Raising a lower bound one operator at a time: two C–C π bonds and one empty orbital of C₆ as a straight chain with spacing 1.60 Å

C₆, as a straight chain with spacing 1.60 Å. We keep 4 electrons in 5 atom-centred combinations of RHF/6-31G orbitals, and freeze the other 32. They are 1 = p(C1), 2 = p(C2), 3 = p(C3), 4 = p(C4), 5 = p(C5).

Let a_p and b_p remove an up and a down electron from orbital p, and E_pq = a_p†a_q + b_p†b_q. Then H = Σ h_pq E_pq + ½ Σ (pq|rs) (E_pq E_rs − δ_qr E_ps) is defined by these rounded integrals, with h_pq = h_qp and (pq|rs) = (qp|rs) = (rs|pq). Any others are set to zero. That can drop small repulsion integrals. With that and the rounding, this H is only a model of the active space. Energies are in millihartree.
h11 = −604, h22 = −967, h33 = −1097, h44 = −1077, h55 = −988, h12 = −91, h13 = 13, h14 = −3, h23 = −88, h24 = 4, h25 = −3, h34 = −87, h35 = 12, h45 = −82
(11|11) = 617, (11|22) = 290, (11|33) = 160, (11|44) = 107, (11|55) = 81, (22|22) = 600, (22|33) = 295, (22|44) = 158, (22|55) = 109, (33|33) = 616, (33|44) = 287, (33|55) = 158, (44|44) = 594, (44|55) = 290, (55|55) = 573
(12|12) = 3, (23|23) = 4, (34|34) = 3, (45|45) = 5
(11|12) = −10, (11|15) = 2, (11|23) = −5, (11|24) = 2, (11|25) = 2, (22|12) = −10, (22|23) = −12, (22|24) = 6, (22|25) = 7, (22|34) = −4, (22|45) = −3, (33|12) = −4, (33|23) = −13, (33|24) = 3, (33|25) = 2, (33|34) = −7, (33|35) = 3, (33|45) = −9, (44|23) = −5, (44|24) = 5, (44|34) = −7, (44|45) = −22, (55|15) = 2, (55|24) = −2, (55|25) = 4, (55|34) = −4, (55|35) = 2, (55|45) = −17

E₀ is the lowest energy of this finite-basis H for 4 electrons with total spin 0. ⟨H⟩ is linear in the moments γ_pq = ⟨E_pq⟩ and Γ(pq|rs) = ⟨E_pq E_rs⟩ − δ_qr γ_ps, the spin-free one- and two-electron reduced density matrices (RDMs). As H is real, we can take the state to be real, with γ_pq = γ_qp and Γ(pq|rs) = Γ(rs|pq) = Γ(qp|sr). Minimizing ⟨H⟩ over all values of the moments that meet a chosen set of necessary conditions is a semidefinite program, and gives a lower bound (the variational 2-RDM method, or bootstrap).

Our operators are the excitations E_pq, the triplet excitations M_pq = √6 b_p†a_q, the singlet pairs S_pq = b_q a_p + b_p a_q, the triplet pairs T_pq = √6 a_q a_p, the hole pairs S† and T†, and c_p = √2 a_p and c†. The square roots only clear fractions. Averaging a state over all directions of its spin leaves γ and Γ unchanged, so we always do so, for trial states too. Then γ and Γ determine the averages of our operators' products. Normal ordering gives
⟨E_pq†E_rs⟩ = δ_pr γ_qs + Γ(qp|rs)
⟨M_pq†M_rs⟩ = 3δ_pr γ_qs − Γ(qp|rs) − 2Γ(qs|rp)
⟨S_pq†S_rs⟩ = Γ(pr|qs) + Γ(ps|qr)
⟨T_pq†T_rs⟩ = Γ(pr|qs) − Γ(ps|qr)

The N-representability conditions that we impose are:
- Sum rules, two for the number of electrons and one for the total spin: Σ γ_pp = 4, Σ_r Γ(pq|rr) = 3γ_pq and Σ_r Γ(pr|rq) = 0.
- Box bounds: 0 ≤ γ_pp ≤ 2, 0 ≤ Γ(pp|qq) ≤ 4, and any other γ is within ±1 and Γ within ±2.
- ⟨A†A⟩ ≥ 0 for each single operator A above.
- The square O†O has ⟨O†O⟩ ≥ 0 for every real combination O of the operators in a chosen basis, so that their moment matrix ⟨A†B⟩ is positive semidefinite. It has a block for each type of operator, and the constant 1 counts as type E. Complete blocks give the P (S, T), Q (S†, T†) and G (E, M) conditions.

This H is small enough to diagonalize, so we do that first. To make a trial state, we take the main kets of the exact lowest state, and optimize and round their amplitudes. This trial state, which we don't normalize, gives an upper bound. In its kets, pq creates the singlet pair a_p†b_q† + a_q†b_p†, and pp creates a_p†b_p†.
ψ = 100|23 45⟩ + 75|23 55⟩ + 70|22 45⟩ + 52|23 44⟩ + 47|33 45⟩ + 38|22 44⟩ + 38|22 55⟩ + 37|13 45⟩ + 36|33 55⟩ − 34|25 33⟩ − 34|25 44⟩ + 28|12 45⟩ + 27|13 55⟩ − 27|25 34⟩ + 24|24 55⟩ + 23|22 35⟩ + 21|13 44⟩ + 20|33 44⟩ − 16|15 33⟩ + 15|12 44⟩ + 13|12 55⟩ − 12|15 34⟩ − 12|15 44⟩ + 12|22 34⟩ − 12|24 33⟩ + 12|34 55⟩ − 12|35 44⟩ + 10|12 35⟩ + 7|14 55⟩ + 6|12 34⟩ − 6|14 33⟩ + 4|11 45⟩ + 3|14 25⟩ − 3|15 23⟩ + 2|11 35⟩
Its energy is U ≈ −3124.493, and its correlation energy, counted from the determinant of its most occupied natural orbitals, is 84. The orbitals hold 0.14, 0.97, 0.90, 0.92 and 1.07 electrons. By the gap we mean U minus the lower bound, and by a gain or loss a rise or fall of the lower bound. We also solve with complete blocks beforehand, and use that bound and E₀ to judge our progress and decide when to stop.

We start with the operators that act only within orbitals {1}, {2, 3} or {4, 5}:
Complete blocks: c, c†
Block E: 1, E11, E22, E23, E32, E33, E44, E45, E54, E55
Block M: M11, M22, M23, M32, M33, M44, M45, M54, M55
Block S: S11, S22, S23, S33, S44, S45, S55
Block S†: S11†, S22†, S23†, S33†, S44†, S45†, S55†
Block T: T23, T45
Block T†: T23†, T45†
The bound is then −3474.

At each step we look for single operators or small groups that would rule out the current minimizer, and shortlist them, mainly by cheap estimates that use ψ. We try each candidate by solving again, and keep the one that raises the bound most per operator. Those that we show or work through are picked afterwards: the winner, and a sample that favours large gains and violations. Choices are made before rounding, and ties or very near ties are broken arbitrarily. Gains, losses and computed bounds follow from the rounded gaps, so a very small gain or loss shows as zero. Moments, matrix entries, weights and other diagnostics are each rounded from unrounded values, so they can disagree in the last digits, or show as zero when small. Numbers are computed in floating point unless they are called proved. Proved bounds are rounded outwards, and the windows between them come from the printed numbers, as do percentages. By the minimizer we mean the optimal moments, taken near their analytic centre if they aren't unique.

The dual solution is a certificate: it writes ⟨H⟩ as the bound plus nonnegative terms, such as weighted squares. A term's slack is its value in ψ, so the slacks add up to the gap and show where the bound, or ψ, falls short. In a tight certificate, an operator's square can therefore have a large weight only if the operator nearly annihilates ψ. A certificate's split into squares isn't unique, so squares that we quote in different places can come from different splits.

Step 1. The gap is 350. We try 50 candidates, and show 9.
Slack in each block or other part of the certificate, leaving out any that rounds to zero: box bounds 238, single operators 1, E 21, M 5, S 19, S† 2, T 1, c 42, c† 21.
Terms with most slack, taking at most one from each block: the square of c4 − 0.95 c3 − 0.37 c5 + 0.26 c2 + … with weight 77 has 34; 12(2 − Γ(11|12)) has 24; 12(2 − Γ(12|22)) has 23.
(a) The minimizer has Γ(11|12) = 2 (0.00 in ψ; coefficient −20 in ⟨H⟩, counting every term with this moment), γ11 = 0.19, Γ(11|11) = 0, Γ(11|22) = 0.07 and Γ(12|21) = −0.06. For O = M11 + M21,
⟨O†O⟩ = [3γ11 − 3Γ(11|11)] + [3γ11 − 2Γ(11|22) − Γ(12|21)] − 6Γ(11|12) = 0.57 + 0.49 − 12.00 = −10.94, against 0.7 in ψ.
Adding M21 would constrain Γ(11|12), Γ(12|22), Γ(12|55) and Γ(12|44), whose box-bound terms have slack 24 + 23 + 19 + 19 = 85. It gains 57.
(b) The minimizer has Γ(12|44) = −2 (0.33 in ψ; coefficient 0 in ⟨H⟩) and Γ(12|22) = 2 (0.10 in ψ; coefficient −20 in ⟨H⟩). For A = E21, B = E22 and C = E44,
⟨A†A⟩ = γ11 + Γ(12|21) = 0.13
⟨A†B⟩ = γ12 + Γ(12|22) = 2.41, ⟨B†B⟩ = γ22 + Γ(22|22) = 1.04
⟨A†C⟩ = Γ(12|44) = −2, ⟨B†C⟩ = Γ(22|44) = 0.91, ⟨C†C⟩ = γ44 + Γ(44|44) = 1.03
So O = A − 0.7B + 0.7C has ⟨O†O⟩ = −5.9, against 0.27 in ψ.
Adding E21 would constrain Γ(11|12), Γ(12|22), Γ(12|55) and Γ(12|44), whose box-bound terms have slack 24 + 23 + 19 + 19 = 85. It gains 84.
Gains from other candidates: E12 → 81; E15, E24 and E42 → 55; E42 → 38; M24 → 25; M42 → 31; S12 → 72; S12† → 38.
We keep E21, which moves an electron from p(C1) to p(C2).

Step 2. The gap is 265.5. We try 49 candidates.
The off-diagonal moments that lower the minimizer's energy most, relative to ψ, are γ34 = 0.76 (0.33 in ψ; coefficient −174 in ⟨H⟩), Γ(22|25) = −2 (−0.12 in ψ; coefficient 14 in ⟨H⟩) and Γ(34|44) = 2 (0.14 in ψ; coefficient −14 in ⟨H⟩).
As a check, we then solve for each operator not yet in block E, with these gains: E12 → 3.6; E13 → 0.0; E14 → 0.0; E15 → 14.0; E24 → 38.3; E25 → 37.4; E31 → 0.0; E34 → 36.5; E35 → 17.9; E41 → 0.0; E42 → 38.5; E43 → 36.6; E51 → 16.0; E52 → 33.6; E53 → 18.1.
And for each not yet in block M: M12 → 0.0; M13 → 0.0; M14 → 0.0; M15 → 10.6; M21 → 1.1; M24 → 25.1; M25 → 28.7; M31 → 0.0; M34 → 14.0; M35 → 16.3; M41 → 0.0; M42 → 30.8; M43 → 13.6; M51 → 13.3; M52 → 34.4; M53 → 16.6.
And for each not yet in block S: S12 → 0.9; S13 → 0.0; S14 → 0.0; S15 → 15.7; S24 → 27.9; S25 → 34.8; S34 → 24.0; S35 → 18.7.
The best of these is also the best of our candidates. We keep E42, which moves an electron from p(C2) to p(C4).

In tables, O combines the new operators, and perhaps some already in the basis, so that its square has a negative average at the minimizer.

Step 3. The gap is 227.0. We try 49 candidates, and show 9.
Slack by part: box bounds 110, E 29, M 8, S 16, S† 1, c 41, c† 22.
Terms with most slack: the square of c4 − 0.94 c3 − 0.38 c5 + 0.25 c2 + … with weight 77 has 34; 10(2 + Γ(22|25)) has 19.
The minimizer has Γ(14|45) = 1.33 (0.04 in ψ; coefficient 0 in ⟨H⟩), γ44 = 0.94, γ45 = 0.65, γ55 = 1.02, Γ(14|41) = −0.05, Γ(14|55) = −0.01, Γ(45|54) = 0.82, Γ(45|55) = 0.35 and Γ(55|55) = 0.15. For O = E14 − 0.9 E54 + 0.6 E55,
⟨O†O⟩ = [γ44 + Γ(14|41)] + 0.81[γ44 + Γ(45|54)] + 0.36[γ55 + Γ(55|55)] − 1.8Γ(14|45) + 1.2Γ(14|55) − 1.08[γ45 + Γ(45|55)] = 0.89 + 1.43 + 0.42 − 2.39 − 0.01 − 1.08 = −0.74, against 1.2 in ψ.
Adding E14 gains 0.0.
Other candidates:
add | O | ⟨O†O⟩ | in ψ | gain
E25 | E25 + 0.8 E22 − 0.7 E44 | −6.7 | 0.88 | 38.6
E43 | E43 − 0.9 E44 | −3.9 | 0.80 | 40.9
M35 | M35 − 0.7 M33 − 0.7 M55 | −14 | 4.6 | 17.8
M42 | M42 + M45 | −10 | 2.0 | 13.5
M53 | M53 − 0.7 M33 − 0.7 M55 | −14 | 4.1 | 16.9
S24 | S24 − 0.8 S45 | −1.4 | 1.3 | 11.5
S24† | S24† − 0.9 S45† | −2.6 | 1.3 | 7.6
S35† | S55† + 0.9 S35† | −6.6 | 0.64 | 19.9
We keep E43, which moves an electron from p(C3) to p(C4). The new certificate has E43 in the square of E43 − 0.66 E42 − 0.38 E44 + 0.43 + …, with weight 18, and its cross terms with E43 supply all of the coefficient −14 of Γ(34|44) in ⟨H⟩.

Step 4. The gap is 186.1. We try 45 candidates, and show 10.
Off the diagonal, the energy is lowered most by γ34 = 0.75 (0.33 in ψ; coefficient −174 in ⟨H⟩), Γ(22|25) = −2 (−0.12 in ψ; coefficient 14 in ⟨H⟩), Γ(25|55) = −2 (−0.12 in ψ; coefficient 8 in ⟨H⟩) and Γ(33|35) = −2 (0.06 in ψ; coefficient 6 in ⟨H⟩).
The minimizer has Γ(25|44) = 2 (−0.19 in ψ; coefficient 0 in ⟨H⟩), Γ(22|44) = 0.91, Γ(24|42) = −0.58, Γ(24|45) = 0.42, Γ(44|55) = 0.81 and Γ(45|54) = 0.81. For O = T45 + 0.6 T24,
⟨O†O⟩ = [Γ(44|55) − Γ(45|54)] + 0.36[Γ(22|44) − Γ(24|42)] + 1.2[Γ(24|45) − Γ(25|44)] = 0.00 + 0.54 − 1.90 = −1.36, against 1.1 in ψ.
Adding T24 gains 4.5.
Other candidates:
add | O | ⟨O†O⟩ | in ψ | gain
E25 | E25 + 0.8 E22 − 0.7 E44 | −6.3 | 0.88 | 45.6
E34 | E34 − 0.9 E33 | −1.3 | 0.77 | 67.2
E52 | E52 + 0.8 E55 − 0.7 E44 | −6.2 | 1.0 | 39.1
M14 | M54 + 0.7 M14 | −3.1 | 2.0 | 0.0
M35 | M35 − 0.7 M33 − 0.6 M55 | −12 | 4.3 | 15.3
M42 | M45 + 0.9 M42 | −10 | 1.7 | 19.9
S24 | S24 − 0.8 S45 | −2.5 | 1.3 | 13.4
S25 | S22 + S25 | −7.1 | 0.78 | 31.9
S35† | S35† + S55† | −7.8 | 0.71 | 22.2
We keep E34, which moves an electron from p(C4) to p(C3). The new certificate has E34 in the square of E44 + 0.76 E55 − 0.74 E33 + 0.48 E34 − 0.71 + …, with weight 95, and its cross terms with E34 supply −132 of the coefficient −174 of γ34 in ⟨H⟩.

Step 5. The gap is 118.9. We try 49 candidates, and show 6.
Slack by part: box bounds 71, E 19, M 7, S 8, S† 1, c 10, c† 3.
Terms with most slack: 10(2 + Γ(22|25)) has 19; 6.0(2 + Γ(33|35)) has 12.
Off the diagonal, the energy is lowered most by γ34 = 0.55 (0.33 in ψ; coefficient −174 in ⟨H⟩), Γ(22|25) = −2 (−0.12 in ψ; coefficient 14 in ⟨H⟩), γ12 = 0.48 (0.36 in ψ; coefficient −182 in ⟨H⟩) and Γ(25|55) = −2 (−0.12 in ψ; coefficient 8 in ⟨H⟩).
The minimizer has Γ(25|55) = −2 (−0.12 in ψ; coefficient 8 in ⟨H⟩) and Γ(22|35) = 1.26 (0.07 in ψ; coefficient 0 in ⟨H⟩). For A = M25, B = M23 and C = M55,
⟨A†A⟩ = 3γ55 − 2Γ(22|55) − Γ(25|52) = 1.38
⟨A†B⟩ = 3γ35 − 2Γ(22|35) − Γ(23|52) = −4.38, ⟨B†B⟩ = 3γ33 − 2Γ(22|33) − Γ(23|32) = 0.44
⟨A†C⟩ = −3Γ(25|55) = 6, ⟨B†C⟩ = −Γ(23|55) − 2Γ(25|53) = 0.03, ⟨C†C⟩ = 3γ55 − 3Γ(55|55) = 2.45
So O = A + 0.7B − 0.7C has ⟨O†O⟩ = −12, against 2.7 in ψ.
Adding M25 would constrain Γ(22|25), Γ(25|44) and Γ(25|55), whose box-bound terms have slack 19 + 9 + 8 = 36. It gains 26.2.
Other candidates:
add | O | ⟨O†O⟩ | in ψ | gain
E25 | E25 + 0.8 E22 − 0.7 E44 | −5.7 | 0.88 | 38.4
E52 | E52 + 0.8 E55 − 0.7 E44 | −5.6 | 1.0 | 36.6
M51 | M11 − M51 | −11 | 0.6 | 14.3
S24 | S24 − 0.8 S45 | −3.0 | 1.3 | 9.1
S25 | S22 + S25 | −6.9 | 0.78 | 29.9
We keep E25, which moves an electron from p(C5) to p(C2).

Step 6. The gap is 80.5. We try 50 candidates, and show 14.
Terms with most slack: the square of c4 − 0.77 c3 − 0.68 c5 + 0.6 c1 + … with weight 23 has 8; 4.0(2 − Γ(13|51)) has 8.
(a) The minimizer has Γ(11|15) = −2 (0.00 in ψ; coefficient 4 in ⟨H⟩), γ11 = 0.24, Γ(11|11) = 0, Γ(11|55) = 0.21 and Γ(15|51) = 0.15. For O = M11 − M51,
⟨O†O⟩ = [3γ11 − 3Γ(11|11)] + [3γ11 − 2Γ(11|55) − Γ(15|51)] + 6Γ(11|15) = 0.72 + 0.15 − 12.00 = −11.13, against 0.6 in ψ.
Adding M51 gains 14.3.
(b) The minimizer has Γ(33|35) = −2 (0.06 in ψ; coefficient 6 in ⟨H⟩), γ33 = 0.88, γ35 = −0.11, γ55 = 1.04, Γ(33|33) = 0.13 and Γ(35|53) = −0.80. For O = E35 + 0.8 E33,
⟨O†O⟩ = [γ55 + Γ(35|53)] + 0.64[γ33 + Γ(33|33)] + 1.6[γ35 + Γ(33|35)] = 0.24 + 0.65 − 3.38 = −2.49, against 1.3 in ψ.
Adding E35 gains 16.1.
(c) For O = E53 + 0.8 E33,
⟨O†O⟩ = [γ33 + Γ(35|53)] + 0.64[γ33 + Γ(33|33)] + 1.6Γ(33|35) = 0.08 + 0.65 − 3.20 = −2.47, against 1.1 in ψ.
Adding E53 gains 14.0.
Gains from other candidates: E15 → 13.5; E51 → 14.5; E52 → 5.7; M15 → 11.9; M25 → 2.4; M43 → 3.6; M53 → 8.7; S12 → 1.8; S15 → 15.2; S12† → 0.7; S35† → 13.2.
We keep E35, which moves an electron from p(C5) to p(C3). To see why E35 and E34 go together, note that E35|23 55⟩ = E34|23 45⟩. These kets have amplitudes 75 and 100 in ψ, so they cancel in E35 − 0.75 E34. Its square averages to 0.18 in ψ, against 0.44 for E35 alone. The new certificate has E35 in the square of E35 − 0.68 E34 + 0.28 E25 + 0.26 E33 + …, with weight 12, and its cross terms with E35 supply all of the coefficient 6 of Γ(33|35) in ⟨H⟩.

If a square averages to −v at the minimizer, forcing it up to zero should raise the bound by about kv²/2, where k is its stiffness. A new operator often gains more than that, since it allows other squares too. One extra solve gives the stiffness of every square: 1/k = gᵀ(∇²Φ)⁻¹g, where g is the gradient of that average with respect to the independent moments, and Φ = −μ Σ log det is the interior-point solver's barrier, summed over the blocks and scalar inequalities, at the central path's point with μ = gap/200. These estimates can be a poor guide, so we leave them out at steps where box bounds account for much of the gap.

Step 7. The gap is 64.4. We try 50 candidates, and show 7.
(a) The minimizer has Γ(11|15) = −2 (0.00 in ψ; coefficient 4 in ⟨H⟩), γ11 = 0.26, Γ(11|11) = 0, Γ(11|55) = 0.24 and Γ(15|51) = 0.14. For O = M51 − 0.9 M11,
⟨O†O⟩ = [3γ11 − 2Γ(11|55) − Γ(15|51)] + 0.81[3γ11 − 3Γ(11|11)] + 5.4Γ(11|15) = 0.16 + 0.63 − 10.80 = −10.01, against 0.5 in ψ.
Adding M51 would give the enlarged matrix the lowest eigenvalue −10, whose eigenvector's square has stiffness 0.64, which suggests a gain of 32. It gains 13.9.
(b) For O = S11 + S15,
⟨O†O⟩ = 2Γ(11|11) + [Γ(11|55) + Γ(15|51)] + 4Γ(11|15) = 0.00 + 0.38 − 8.00 = −7.62, against 0.11 in ψ.
Adding S15 would give eigenvalue −5.4 and stiffness 3.7, so we expect 54. It gains 14.9.
Gains from other candidates: E12 → 9.2; E15 → 13.1; E51 → 14.3; M15 → 11.6; S35† → 1.5.
We keep S15, which takes a singlet pair from p(C1) and p(C5). The new certificate has S15 in the square of S15 + 0.91 S11 + 0.91 S55, with weight 1.1, and its cross terms with S15 supply all of the coefficient 4 of Γ(11|15) in ⟨H⟩.

Step 8. The gap is 49.5. We try 52 candidates, and show 10.
Terms with most slack: the square of E44 + 0.93 E33 + 0.46 E55 − 1.73 + … with weight 144 has 8; the square of M33 + 0.96 M23 − 0.79 M32 + 0.63 M44 + … with weight 8.2 has 5.
(a) The minimizer has Γ(25|45) = −0.72 (−0.06 in ψ; coefficient 0 in ⟨H⟩), Γ(22|44) = 0.85, Γ(24|42) = −0.75 and Γ(55|55) = 0.23. For O = S24 + 0.9 S55,
⟨O†O⟩ = [Γ(22|44) + Γ(24|42)] + 1.62Γ(55|55) + 3.6Γ(25|45) = 0.10 + 0.37 − 2.59 = −2.12, against 0.62 in ψ.
Adding S24 would give eigenvalue −1.7 and stiffness 2.9, so we expect 4.2. It gains 3.8.
(b) The minimizer has Γ(34|54) = 0.53 (0.12 in ψ; coefficient 0 in ⟨H⟩) and Γ(23|43) = 0.45 (0.10 in ψ; coefficient 0 in ⟨H⟩). For A = M34, B = M23 and C = M45,
⟨A†A⟩ = 3γ44 − 2Γ(33|44) − Γ(34|43) = 1.21
⟨A†B⟩ = −3Γ(23|43) = −1.34, ⟨B†B⟩ = 3γ33 − 2Γ(22|33) − Γ(23|32) = 0.48
⟨A†C⟩ = −3Γ(34|54) = −1.59, ⟨B†C⟩ = −Γ(23|54) − 2Γ(24|53) = −0.24, ⟨C†C⟩ = 3γ55 − 2Γ(44|55) − Γ(45|54) = 1.00
So O = A + 0.9B + 0.8C has ⟨O†O⟩ = −3.1, against 1.5 in ψ.
Adding M34 would give eigenvalue −2.1 and stiffness 0.68, so we expect 1.5. It gains 5.1.
(c) The minimizer has Γ(34|54) = 0.53 (0.12 in ψ; coefficient 0 in ⟨H⟩), Γ(33|55) = 0.89, Γ(35|53) = −0.73 and Γ(44|44) = 0.15. For O = S35 − 0.9 S44,
⟨O†O⟩ = [Γ(33|55) + Γ(35|53)] + 1.62Γ(44|44) − 3.6Γ(34|54) = 0.16 + 0.24 − 1.91 = −1.51, against 0.25 in ψ.
Adding S35 would give eigenvalue −1.1 and stiffness 0.76, so we expect 0.5. It gains 2.9.
Gains from other candidates: E12 → 9.0; E14 → 0.0; E24 → 6.2; M43 → 3.9; M51 → 0.0; M52 → 3.7; T34 → 4.2.
We keep E12, which moves an electron from p(C2) to p(C1).

Step 9. The gap is 40.5. We try 52 candidates, and show 6.
Off the diagonal, the energy is lowered most by γ34 = 0.55 (0.33 in ψ; coefficient −174 in ⟨H⟩), γ12 = 0.48 (0.36 in ψ; coefficient −182 in ⟨H⟩), Γ(25|55) = −0.60 (−0.12 in ψ; coefficient 8 in ⟨H⟩) and Γ(22|25) = −0.28 (−0.12 in ψ; coefficient 14 in ⟨H⟩).
add | lowest eigenvector of the enlarged matrix | eigenvalue −v | eigenvector's square in ψ | k | kv²/2 | gain
E24 | 0.7 E24 − 0.4 E23 − 0.3 E25 − 0.3 E54 + … | −0.85 | 0.38 | 3.0 | 1.1 | 5.8
E53 | 0.7 E53 − 0.4 E54 + 0.3 E43 − 0.3 E23 + … | −0.86 | 0.36 | 2.0 | 0.7 | 5.1
M12 | 0.5 M11 − 0.5 M12 − 0.4 M32 − 0.4 M23 + … | −0.46 | 0.18 | 0.11 | <0.1 | 0.5
M52 | 0.6 M52 − 0.6 M45 + 0.3 M44 − 0.2 M32 + … | −2.3 | 0.37 | 1.3 | 3.4 | 3.2
S24 | 0.7 S24 + 0.6 S55 − 0.3 S33 − 0.2 S45 + … | −1.8 | 0.07 | 2.2 | 3.6 | 2.3
T13 | 0.8 T23 − 0.6 T13 − 0.1 T45 | −0.25 | 0.026 | 0.15 | <0.1 | 0.0
We keep E24, which moves an electron from p(C4) to p(C2).

Step 10. The gap is 34.7. We try 50 candidates, and show 14.
Slack by part: single operators 0.1, E 21.2, M 5.6, S 4.4, S† 0.3, T 0.3, c 2.8.
(a) The minimizer has γ34 = 0.51 (0.33 in ψ; coefficient −174 in ⟨H⟩) and Γ(35|55) = −0.12 (0.03 in ψ; coefficient 4 in ⟨H⟩). For A = E53, B = E54 and C = E55,
⟨A†A⟩ = γ33 + Γ(35|53) = 0.15
⟨A†B⟩ = γ34 + Γ(35|54) = 0.38, ⟨B†B⟩ = γ44 + Γ(45|54) = 1.48
⟨A†C⟩ = γ35 + Γ(35|55) = −0.19, ⟨B†C⟩ = γ45 + Γ(45|55) = 1.05, ⟨C†C⟩ = γ55 + Γ(55|55) = 1.25
So O = A − 0.6B + 0.6C has ⟨O†O⟩ = −0.31, against 0.26 in ψ.
Adding E53 would give eigenvalue −0.37 and stiffness 27, so we expect 1.8. It gains 5.0.
(b) The minimizer has Γ(34|34) = −0.06 (0.05 in ψ; coefficient 3 in ⟨H⟩) and Γ(35|45) = −0.13 (0.00 in ψ; coefficient 0 in ⟨H⟩). For A = S44, B = S33, C = S34 and D = S55,
⟨A†A⟩ = 2Γ(44|44) = 0.31
⟨A†B⟩ = 2Γ(34|34) = −0.11, ⟨B†B⟩ = 2Γ(33|33) = 0.25
⟨A†C⟩ = 2Γ(34|44) = 0.34, ⟨B†C⟩ = 2Γ(33|34) = 0.41, ⟨C†C⟩ = Γ(33|44) + Γ(34|43) = 0.76
⟨A†D⟩ = 2Γ(45|45) = 0.33, ⟨B†D⟩ = 2Γ(35|35) = −0.02, ⟨C†D⟩ = 2Γ(35|45) = −0.25, ⟨D†D⟩ = 2Γ(55|55) = 0.44
So O = A + 0.8B − 0.8C − 0.7D has ⟨O†O⟩ = −0.79, against 0.11 in ψ.
Adding S34 would give eigenvalue −0.37 and stiffness 5.0, so we expect 0.3. It gains 4.8.
Gains from other candidates: E52 → 3.1; M12, M43 and M52 → 3.3; M14 → 0.0; M15 → 0.0; M25 → 0.8; M34 → 3.0; M35 → 0.2; M51 → 0.0; M53 → 0.9; S25 → 1.9; S34† → 1.7; T34 → 1.4.
We keep E53, which moves an electron from p(C3) to p(C5). Note that E53|23 44⟩ = −E42|22 45⟩. These kets have amplitudes 52 and 70 in ψ, so they cancel in E53 + 0.74 E42. Its square averages to 0.14 in ψ, against 0.28 for E53 alone. The new certificate has E53 in the square of E53 + 0.87 E44 + 0.31 E42 − 0.81 + …, with weight 13.

Step 11. The gap is 29.74. We try 50 candidates, and show 8.
Terms with most slack: the square of E44 + 0.63 E55 + 0.62 E33 − 1.92 + … with weight 250 has 6; the square of M45 − 0.9 M44 − 0.83 M33 − 0.72 M22 + … with weight 10 has 3.6; the square of S33 + 0.98 S44 − 0.69 S23 − 0.51 S45 + … with weight 9.0 has 2.3.
(a) The minimizer has Γ(11|14) = 0.10 (0.00 in ψ; coefficient 0 in ⟨H⟩), Γ(11|11) = 0.00, Γ(11|44) = 0.20 and Γ(14|41) = −0.18. For O = S11 − 0.9 S14,
⟨O†O⟩ = 2Γ(11|11) + 0.81[Γ(11|44) + Γ(14|41)] − 3.6Γ(11|14) = 0.00 + 0.02 − 0.36 = −0.34, against 0.032 in ψ.
Adding S14 would give eigenvalue −0.31 and stiffness 0.089, so we expect less than 0.01. It gains 0.39. The new minimizer satisfies this square mainly by moving Γ(11|14) from 0.10 to 0.00.
(b) The minimizer has Γ(23|24) = −0.12 (0.00 in ψ; coefficient 0 in ⟨H⟩) and Γ(33|34) = 0.19 (0.14 in ψ; coefficient −14 in ⟨H⟩). For A = S33, B = S34, C = S22 and D = S44,
⟨A†A⟩ = 2Γ(33|33) = 0.28
⟨A†B⟩ = 2Γ(33|34) = 0.39, ⟨B†B⟩ = Γ(33|44) + Γ(34|43) = 0.71
⟨A†C⟩ = 2Γ(23|23) = 0.25, ⟨B†C⟩ = 2Γ(23|24) = −0.25, ⟨C†C⟩ = 2Γ(22|22) = 0.44
⟨A†D⟩ = 2Γ(34|34) = −0.02, ⟨B†D⟩ = 2Γ(34|44) = 0.36, ⟨C†D⟩ = 2Γ(24|24) = 0.02, ⟨D†D⟩ = 2Γ(44|44) = 0.30
So O = A − 0.8B − 0.7C + 0.6D has ⟨O†O⟩ = −0.58, against 0.085 in ψ.
Adding S34 would give eigenvalue −0.28 and stiffness 16, so we expect 0.63. It gains 4.99.
Gains from other candidates: E52 → 3.66; M14 → 0.00; M25 → 0.93; M34 → 1.96; S13 → 0.09; T35 → 1.54.
We keep S34, which takes a singlet pair from p(C3) and p(C4).

Step 12. The gap is 24.75. We try 50 candidates, and show 9.
(a) The minimizer has Γ(14|51) = 0.08 (−0.05 in ψ; coefficient 0 in ⟨H⟩) and Γ(34|54) = 0.21 (0.12 in ψ; coefficient 0 in ⟨H⟩). For A = M45, B = M11, C = M34 and D = M55,
⟨A†A⟩ = 3γ55 − 2Γ(44|55) − Γ(45|54) = 1.03
⟨A†B⟩ = −Γ(11|45) − 2Γ(14|51) = −0.29, ⟨B†B⟩ = 3γ11 − 3Γ(11|11) = 0.72
⟨A†C⟩ = −3Γ(34|54) = −0.62, ⟨B†C⟩ = −Γ(11|34) − 2Γ(13|41) = −0.20, ⟨C†C⟩ = 3γ44 − 2Γ(33|44) − Γ(34|43) = 1.27
⟨A†D⟩ = −3Γ(45|55) = −1.16, ⟨B†D⟩ = −Γ(11|55) − 2Γ(15|51) = −0.46, ⟨C†D⟩ = −Γ(34|55) − 2Γ(35|54) = −0.14, ⟨D†D⟩ = 3γ55 − 3Γ(55|55) = 2.41
So O = A + 0.7B + 0.6C + 0.6D has ⟨O†O⟩ = −0.49, against 0.38 in ψ.
Adding M34 would give eigenvalue −0.54 and stiffness 25, so we expect 3.6. It gains 5.55.
(b) The minimizer has Γ(12|51) = 0.21 (−0.02 in ψ; coefficient 0 in ⟨H⟩), γ12 = 0.47 (0.36 in ψ; coefficient −182 in ⟨H⟩), γ11 = 0.241, γ22 = 0.96, Γ(12|21) = 0.11, Γ(12|22) = 0.15, Γ(15|22) = −0.07, Γ(15|51) = 0.12 and Γ(22|22) = 0.22. For O = E21 − 0.5 E22 − 0.5 E51,
⟨O†O⟩ = [γ11 + Γ(12|21)] + 0.25[γ22 + Γ(22|22)] + 0.25[γ11 + Γ(15|51)] − [γ12 + Γ(12|22)] − Γ(12|51) + 0.5Γ(15|22) = 0.351 + 0.295 + 0.090 − 0.620 − 0.210 − 0.035 = −0.129, against 0.043 in ψ.
Adding E51 would give eigenvalue −0.19 and stiffness 0.30, so we expect 0.01. It gains 0.23.
Gains from other candidates: E13 → 0.00; E52 → 3.28; M13 → 0.00; M21 → 0.28; M31 → 0.00; M52 → 1.38; T34 → 3.20.
We keep M34, which moves an electron from p(C4) to p(C3) and flips its spin.

Step 13. The gap is 19.20. We try 47 candidates, and show 7.
Slack by part: E 11.9, M 4.3, S 1.6, S† 0.1, c 1.3.
Terms with most slack: the square of E44 + 0.81 E33 − 0.79 E22 − 1.4 + … with weight 53 has 4.2; the square of M45 − 0.91 M33 − 0.76 M44 − 0.48 M22 + … with weight 13 has 2.7.
Off the diagonal, the energy is lowered most by γ12 = 0.45 (0.36 in ψ; coefficient −182 in ⟨H⟩), γ34 = 0.42 (0.33 in ψ; coefficient −174 in ⟨H⟩) and Γ(25|55) = −0.33 (−0.12 in ψ; coefficient 8 in ⟨H⟩).
add | eigenvector | −v | in ψ | k | kv²/2 | gain
E14 | 0.6 E55 + 0.4 E14 − 0.3 E54 − 0.3 E11 + … | −0.13 | 0.088 | 0.29 | <0.01 | 0.00
M25 | 0.7 M54 − 0.6 M25 − 0.2 M22 + 0.2 M44 + … | −0.71 | 0.33 | 1.1 | 0.28 | 0.37
M43 | 0.6 M44 − 0.5 M45 − 0.4 M43 − 0.3 M22 + … | −0.18 | 0.086 | 98 | 1.6 | 2.05
M52 | 0.7 M45 − 0.6 M52 − 0.3 M44 + 0.2 M55 + … | −0.72 | 0.30 | 1.4 | 0.36 | 0.58
S12 | 0.7 S12 + 0.5 S33 − 0.4 S15 − 0.2 S23 + … | −0.18 | 0.039 | 0.025 | <0.01 | 1.00
S15† | 0.5 S45† + 0.5 S44† + 0.4 S15† − 0.3 S23† + … | −0.22 | 0.17 | 18 | 0.44 | 0.39
T35 | 0.8 T45 + 0.4 T23 − 0.4 T35 | −0.14 | 0.036 | 66 | 0.65 | 1.31
We keep M43, which moves an electron from p(C3) to p(C4) and flips its spin. The new certificate has M43 in the square of M44 − 0.63 M45 − 0.52 M43 + 0.42 M55 + …, with weight 11, and its cross terms with M43 supply −35 of the coefficient −174 of γ34 in ⟨H⟩.

Step 14. The gap is 17.15. We try 46 candidates, and show 6.
add | eigenvector | −v | in ψ | k | kv²/2 | gain
E52 | 0.6 E52 + 0.5 E55 + 0.4 E42 + 0.3 E45 + … | −0.34 | 0.091 | 12 | 0.69 | 1.63
M21 | 0.7 M21 − 0.4 M22 + 0.3 M54 + 0.3 M45 + … | −0.66 | 0.047 | 0.016 | <0.01 | 0.21
M35 | 0.6 M45 + 0.4 M35 + 0.4 M32 + 0.3 M11 + … | −0.13 | 0.088 | 15 | 0.13 | 0.82
M42 | 0.6 M45 + 0.4 M42 + 0.4 M32 − 0.3 M54 + … | −0.18 | 0.10 | 30 | 0.49 | 1.37
S15† | 0.5 S45† + 0.5 S44† + 0.4 S15† − 0.3 S33† + … | −0.23 | 0.17 | 20 | 0.53 | 0.40
T35 | 0.7 T23 + 0.6 T45 − 0.4 T35 | −0.093 | 0.061 | 35 | 0.15 | 0.28
We keep E52, which moves an electron from p(C2) to p(C5). Note that E42|23 55⟩ = −E52|23 45⟩. These kets have amplitudes 75 and 100 in ψ, so they cancel in E42 + 0.75 E52. Its square averages to 0.18 in ψ, against 0.40 for E42 alone. The new certificate has E52 in the square of E42 + 0.77 E55 + 0.61 E52 − 0.83 + …, with weight 7.2, and its cross terms with E52 supply 6.8 of the coefficient 8 of Γ(25|55) in ⟨H⟩.

Steps 15 to 19, showing only what we keep:
step | gap | add | O | ⟨O†O⟩ | in ψ | gain
15 | 15.52 | S12 | S12 + 0.9 S33 − 0.7 S23 | −0.27 | 0.056 | 1.04
16 | 14.48 | M21 | M21 + 0.8 M54 − 0.4 M22 + 0.4 M44 | −0.77 | 0.073 | 1.40
17 | 13.08 | M42 | M32 + 0.5 M11 + 0.5 M22 + 0.4 M42 | −0.10 | 0.054 | 1.03
18 | 12.05 | S12† | S22† + 0.6 S12† + 0.4 S23† + 0.1 S11† | −0.10 | 0.029 | 0.91
19 | 11.14 | S25 | S15 − 0.3 S25 + 0.3 S45 | −0.068 | 0.10 | 0.70

With 19 operators added, the bound is −3134.93 and the gap is 10.44. We stop here to keep the program small.

To judge what completing one block would gain, we can add up kv²/2 over the negative eigenvectors that it would have at the last minimizer:
block | lowest eigenvalue | Σ kv²/2 | gain
E | −0.33 | <0.01 | 2.17
M | −0.65 | 0.01 | 3.78
S | −0.27 | <0.01 | 2.46
S† | −0.18 | <0.01 | 0.92
T | −0.35 | <0.01 | 2.19
T† | −0.19 | <0.01 | 0.02
Completing every block, which gives all of P, Q and G, would leave a gap of 2.954. Adding the T1 and T2 conditions as well, ⟨O†O + OO†⟩ ≥ 0 for every cubic O, would leave 0.355.

Call an orbital full if it holds over 1.5 electrons in ψ, empty if under 0.5, and otherwise half-full. This is what the bound loses when a whole class of operators is taken out of the basis, leaving aside the constant and any linear operators:
block | takes electrons from | puts them into | operators | loss
E | empty | empty | 1 | 0.00
E | half-full | empty | 1 | 2.06
E | empty | half-full | 1 | 4.32
E | half-full | half-full | 16 | 272.3
M | empty | empty | 1 | 0.00
M | empty | half-full | 1 | 2.05
M | half-full | half-full | 11 | 12.59
S | empty, empty | – | 1 | 9.32
S | empty, half-full | – | 2 | 16.63
S | half-full, half-full | – | 8 | 19.6
S† | – | empty, empty | 1 | 0.71
S† | – | empty, half-full | 1 | 0.89
S† | – | half-full, half-full | 6 | 1.14
T | half-full, half-full | – | 2 | 0.00
T† | – | half-full, half-full | 2 | 0.00

A cheaper search takes the candidate with the highest score per operator at each step, without trying the others. Let −v be the lowest eigenvalue that the candidate's block would have at the minimizer, and s the average in ψ of that eigenvector's square. To offset the factors √6, we divide the violations in blocks M, T and T† by 3 before comparing them. From the same start, each score picks up to 13 operators, and stops sooner if it finds no candidate that fits. These are its picks, and the gap after each:
By the violation v: S25 → 316; S34 → 285.0; S15 → 256.5; S12 → 197.5; S35 → 179.6; S24 → 146.9; E42 → 122.7; E21 → 109.1; S34† → 61.7; E43 → 47.5; S14 → 46.6; S13 → 32.9; E52 → 27.70.
By the relative violation v/(v + s): S12 → 278.2; T13 → 278.2; S15 → 262.5; S14 → 258.6; S13 → 232.9; S25 → 185.9; T14 → 181.8; T12 → 178.7; T15 → 170.9; S24† → 161.2; T34 → 145.0; T24 → 138.5; T25 → 134.4.
By their product v²/(v + s): S25 → 316; S15 → 286.5; S12 → 227.6; S34 → 197.5; S24 → 179.8; S35 → 146.9; E24 → 121.7; E21 → 108.2; S34† → 64.6; E34 → 52.4; E25 → 48.9; S14 → 47.7; S13 → 33.1.
The search above left 17.15 after 13 operators.

The sum-of-squares certificate for the conditions that we chose, rounded to rational numbers and verified in exact arithmetic, proves E₀ ≥ −3134.94. These are some of its main squares:
weight | operator | slack
275 | E55 + 0.56 E44 + 0.2 E33 − 1.62 + … | 1.5
163 | E33 + 0.48 E44 + 0.34 E22 − 1.67 + … | 1.3
104 | E44 + 0.27 E54 + 0.24 E34 − 0.76 + … | 0.8
48 | S44 − 0.46 S45 − 0.32 S34 + 0.07 S55 + … | 0.3
19 | M32 − 0.6 M33 + 0.28 M34 + 0.21 M42 + … | 0.8
11 | M44 − 0.79 M45 − 0.49 M43 + 0.34 M55 + … | 1.3
Note that S44|23 44⟩ = S45|23 45⟩. These kets have amplitudes 52 and 100 in ψ, so they cancel in S44 − 0.52 S45. Its square averages to 0.079 in ψ, against 0.41 for S44 alone.

With the trial state, we have proved −3134.94 ≤ E₀ ≤ −3124.49, a window of 10.45, or 12% of ψ's correlation energy. Our earlier diagonalization gave E₀ ≈ −3124.84, so the lower bound is off by 10.10 and the upper by 0.35.